A quantum Hall bilayer at total filling 2/5 of graphene's N = 1 Landau level, with softened Coulomb repulsion

Spin-polarized electrons, half in each of two infinite planes, are confined to graphene's N = 1 Landau level, at total filling ν = 2/5, with no tunnelling. Lengths are in magnetic lengths ℓ, and energies in e²/ℓ. The Coulomb law is softened over a length 0.8. The pair potential is v(r) = 1/√(r² + 0.64), with transform v̂(k) = 2π exp(−0.8k)/k. The level's form factor is F = 1 − (1/4)x, with x = k². Between the layers it is v_o = v(√(r² + d²)), for separations d = 0.2, 0.6 and 2. We bound ε, the least interaction energy per particle less the uniform mean field, in this projected model.

Bounds are rounded outwards: lower ones and their terms down, and upper ones (the trial states' energies) up. Gaps and percentages come from the printed numbers.

A particle has on average aₘ ≥ 0 partners of relative angular momentum m in its own layer, and bₘ ≥ 0 in the other. The guiding centres Rⱼ have three nonnegative structure factors s = ⟨|Σⱼσⱼ exp(ik·Rⱼ)|²⟩/N, averaged over angles. In s₊, σ = 1 and the mean density's peak is removed; in s₋, σ = ±1 by layer; and in sₓ, σ flips the layer. With [f] = ∫s f exp(−x/2) dx, x = k² and Laguerre's Lₘ(x),

aₘ = 2/5 − 2(−1)ᵐ + ([Lₘ]₊ + [Lₘ]₋)/2, bₘ = 2/5 + ([Lₘ]₊ − [Lₘ]₋)/2, [Lₘ]ₓ = (−1)ᵐ(2 − bₘ).

The last relation holds because swapping a pair's labels is, by the statistics, swapping its positions. Likewise aₘ = 0 for even m. With U_± = F²(v̂ ± v̂_o)/(8π), ε = ε₀ + ([U₊]₊ + [U₋]₋)/2, where ε₀ = −½∫(U₊ + U₋) exp(−x/2) dx = −0.29050, rounded down. Since s ≥ 0, any W ≤ U has [W] ≤ [U], and any Y ≥ 0 has [Y] ≥ 0. A certificate is a W whose moment the constraints bound from below. Interval arithmetic proves each inequality for all x > 0.

d = 0.2.
W₊ = 0.03358L₀ + 0.01357L₁ + 0.00398L₂ + 0.00018L₃ − 0.000185L₄ + 0.00004L₅ + 0.00009L₆ + 0.00005L₇ = 0.051305 − 0.02242x + 0.00621x²/2 − 0.00339x³/6 + 0.003115x⁴/24 − 0.00163x⁵/120 + 0.00044x⁶/720 − 0.00005x⁷/5040 ≤ U₊
W₋ = 0.00171L₀ + 0.00095L₁ + 0.00038L₂ + 0.00009L₃ − 0.000045L₄ − 0.00004L₅ − 0.00002L₆ + 0.00001L₇ = 0.003035 − 0.00155x − 0.00011x²/2 + 0.00054x³/6 − 0.000195x⁴/24 − 0.00005x⁵/120 + 0.00005x⁶/720 − 0.00001x⁷/5040 ≤ U₋
Y = 0.00028L₀ + 0.00004L₁ + 0.00014L₂ + 0.00009L₃ + 0.00014L₄ + 0.00008L₅ + 0.00002L₆ − 0.00001L₇ = 0.00078 − 0.0016x + 0.00214x²/2 − 0.0015x³/6 + 0.00049x⁴/24 + 0.00001x⁵/120 − 0.00005x⁶/720 + 0.00001x⁷/5040 ≥ 0

x | 0.5 | 1.1 | 1.2 | 2 | 3.1 | 4 | 6.6 | 6.9
U₊ | 0.3048 | 0.1069 | 0.0919 | 0.0280 | 0.0034 | 0 | 0.0102 | 0.0119
W₊ | 0.0408 | 0.0298 | 0.0281 | 0.0160 | 0.0034 | −0.0032 | −0.0026 | −0.0009
U₋ | 0.0027 | 0.0014 | 0.0012 | 0.0005 | 0.0001 | 0 | 0.0003 | 0.0004
W₋ | 0.0023 | 0.0014 | 0.0012 | 0.0003 | −0.0004 | −0.0005 | 0.0003 | 0.0004
Y | 0.0002 | 0.00001 | 0.00001 | 0.0002 | 0.0005 | 0.0006 | 0.0001 | 0.0001

So [W₊]₊ + [W₋]₋ − [Y]ₓ = 0.04852 − 0.10261ν + 0.03215b₀ + 0.01452a₁ + 0.01258b₁ + 0.00374b₂ + 0.00027a₃ + 0.00013b₆ + 0.00006a₇ + 0.00005b₇, and ε ≥ −0.29050 + 0.00373 = −0.28677.

d = 0.6.
W₊ = 0.03755L₀ + 0.01605L₁ + 0.0056L₂ + 0.00105L₃ = 0.06025 − 0.0304x + 0.00875x²/2 − 0.00105x³/6 ≤ U₊
W₋ = 0.01355L₀ + 0.00735L₁ + 0.0032L₂ + 0.00105L₃ = 0.02515 − 0.0169x + 0.00635x²/2 − 0.00105x³/6 ≤ U₋
Y = 0.0001L₀ ≥ 0

x | 0.5 | 1.2 | 2 | 3.1 | 4 | 7.3 | 11.2 | 15
U₊ | 0.2872 | 0.0839 | 0.0250 | 0.0030 | 0 | 0.0115 | 0.0252 | 0.0322
W₊ | 0.0461 | 0.0298 | 0.0156 | 0.0028 | −0.0026 | 0.0034 | 0.0227 | −0.0020
U₋ | 0.0203 | 0.0092 | 0.0035 | 0.0005 | 0 | 0.0030 | 0.0081 | 0.0119
W₋ | 0.0175 | 0.0091 | 0.0027 | −0.0019 | −0.0029 | 0.0029 | −0.0117 | −0.1046
Y | 0.0001 | 0.0001 | 0.0001 | 0.0001 | 0.0001 | 0.0001 | 0.0001 | 0.0001

So [W₊]₊ + [W₋]₋ − [Y]ₓ = 0.0686 − 0.1205ν + 0.0241b₀ + 0.0234a₁ + 0.0087b₁ + 0.0024b₂ + 0.0021a₃, and ε ≥ −0.29050 + 0.01020 = −0.28030.

d = 2.
W₊ = 0.0545L₀ + 0.02665L₁ + 0.0107L₂ + 0.0034L₃ = 0.09525 − 0.05825x + 0.0209x²/2 − 0.0034x³/6 ≤ U₊
W₋ = 0.0489L₀ + 0.02605L₁ + 0.0108L₂ + 0.0035L₃ = 0.08925 − 0.05815x + 0.0213x²/2 − 0.0035x³/6 ≤ U₋
Y = 0.0002L₀ − 0.0001L₁ + 0.0001L₂ − 0.0001L₃ = 0.0001 + 0.0002x − 0.0002x²/2 + 0.0001x³/6 ≥ 0

x | 0.5 | 1 | 1.6 | 2.1 | 3.2 | 7.6 | 7.7 | 10
U₊ | 0.2128 | 0.0795 | 0.0305 | 0.0139 | 0.0015 | 0.0083 | 0.0086 | 0.0144
W₊ | 0.0687 | 0.0469 | 0.0265 | 0.0138 | −0.0027 | 0.0074 | 0.0076 | −0.0089
U₋ | 0.0947 | 0.0469 | 0.0212 | 0.0105 | 0.0012 | 0.0079 | 0.0082 | 0.0140
W₋ | 0.0628 | 0.0412 | 0.0211 | 0.0087 | −0.0069 | 0.0064 | 0.0066 | −0.0106
Y | 0.0002 | 0.0002 | 0.0002 | 0.0002 | 0.0003 | 0.0032 | 0.0033 | 0.0088

So [W₊]₊ + [W₋]₋ − [Y]ₓ = 0.1296 − 0.1905ν + 0.0058b₀ + 0.0527a₁ + 0.0007b₁ + 0.0069a₃, and ε ≥ −0.29050 + 0.02670 = −0.26380.

Upper bounds come from Hartree–Fock states. In a coherent one every electron is in the layers' even superposition, and in a staggered one each layer has its own shifted copy of the pattern.

State | d = 0.2 | d = 0.6 | d = 2
coherent uniform occupation | −0.1155 | −0.1115 | −0.0939
coherent stripes | −0.2405 (period 4.5) | −0.2335 (period 4.5) | −0.2004 (period 4.7)
coherent triangular Wigner crystal | −0.2546 | −0.2469 | −0.2112
coherent triangular crystal of 2-particle bubbles | −0.2451 | −0.2384 | −0.2056
coherent triangular crystal of 3-particle bubbles | −0.2260 | −0.2205 | −0.1929
staggered stripes | −0.2400 (period 9) | −0.2311 (period 8.5) | −0.2089 (period 5.9)
staggered triangular Wigner crystal | −0.2465 | −0.2448 | −0.2395
staggered square Wigner crystal | −0.2537 | −0.2505 | −0.2397
staggered square crystal of 2-particle bubbles | −0.2414 | −0.2337 | −0.2019

Optimized lower bounds follow, first from the pair constraints up to a given m, and last with one group of them left out.

Constraints | d = 0.2 | d = 0.6 | d = 2 | Time
s ≥ 0 alone | −0.2905 | −0.2905 | −0.2905 | –
m ≤ 1 | −0.2890 | −0.2861 | −0.2809 | 0.1 s
m ≤ 3 | −0.2869 | −0.2801 | −0.2631 | 0.1 s
m ≤ 5 | −0.2869 | −0.2800 | −0.2587 | 0.2 s
m ≤ 7 | −0.2867 | −0.2799 | −0.2584 | 0.2 s
m ≤ 11 | −0.2863 | −0.2795 | −0.2583 | 0.3 s
m ≤ 15 | −0.2862 | −0.2793 | −0.2582 | 0.5 s
m ≤ 19 | −0.2862 | −0.2793 | −0.2582 | 0.8 s
m ≤ 19 without the statistics' zeros | −0.2865 | −0.2793 | −0.2583 | –
m ≤ 18 without aₘ ≥ 0 | −0.2904 | −0.2899 | −0.2895 | –
m ≤ 19 without bₘ ≥ 0 | −0.2894 | −0.2822 | −0.2597 | –
m ≤ 19 without sₓ ≥ 0 | −0.2862 | −0.2793 | −0.2582 | –

With gaps relative to the best trial energy:
At d = 0.2, −0.2862 ≤ ε ≤ −0.2546 (12%).
At d = 0.6, −0.2793 ≤ ε ≤ −0.2505 (11%).
At d = 2, −0.2582 ≤ ε ≤ −0.2397 (7.7%).

The first amplitudes at the relaxations' optima are uncertified, and 0 means under 0.0005.

m | 0 | 1 | 2 | 3 | 4 | 5 | 6 | 7
pseudopotential Vₘ in a layer | 0.512 | 0.400 | 0.328 | 0.278 | 0.244 | 0.220 | 0.201 | 0.187
d = 0.2, Vₘ across | 0.507 | 0.398 | 0.327 | 0.277 | 0.243 | 0.219 | 0.201 | 0.186
d = 0.2, aₘ | 0 | 0 | 0 | 0.07 | 0 | 1.83 | 0 | 0
d = 0.2, bₘ | 0 | 0 | 0 | 0.76 | 3.45 | 0.06 | 0 | 0
d = 0.6, Vₘ across | 0.476 | 0.380 | 0.317 | 0.272 | 0.240 | 0.217 | 0.199 | 0.185
d = 0.6, aₘ | 0 | 0 | 0 | 0 | 0 | 1.89 | 0 | 0
d = 0.6, bₘ | 0 | 0 | 0 | 0.86 | 3.40 | 0 | 0 | 0
d = 2, Vₘ across | 0.333 | 0.290 | 0.257 | 0.232 | 0.212 | 0.196 | 0.183 | 0.173
d = 2, aₘ | 0 | 0 | 0 | 0 | 0 | 0 | 0 | 2.18
d = 2, bₘ | 0 | 0 | 0 | 2.58 | 1.18 | 0 | 0 | 0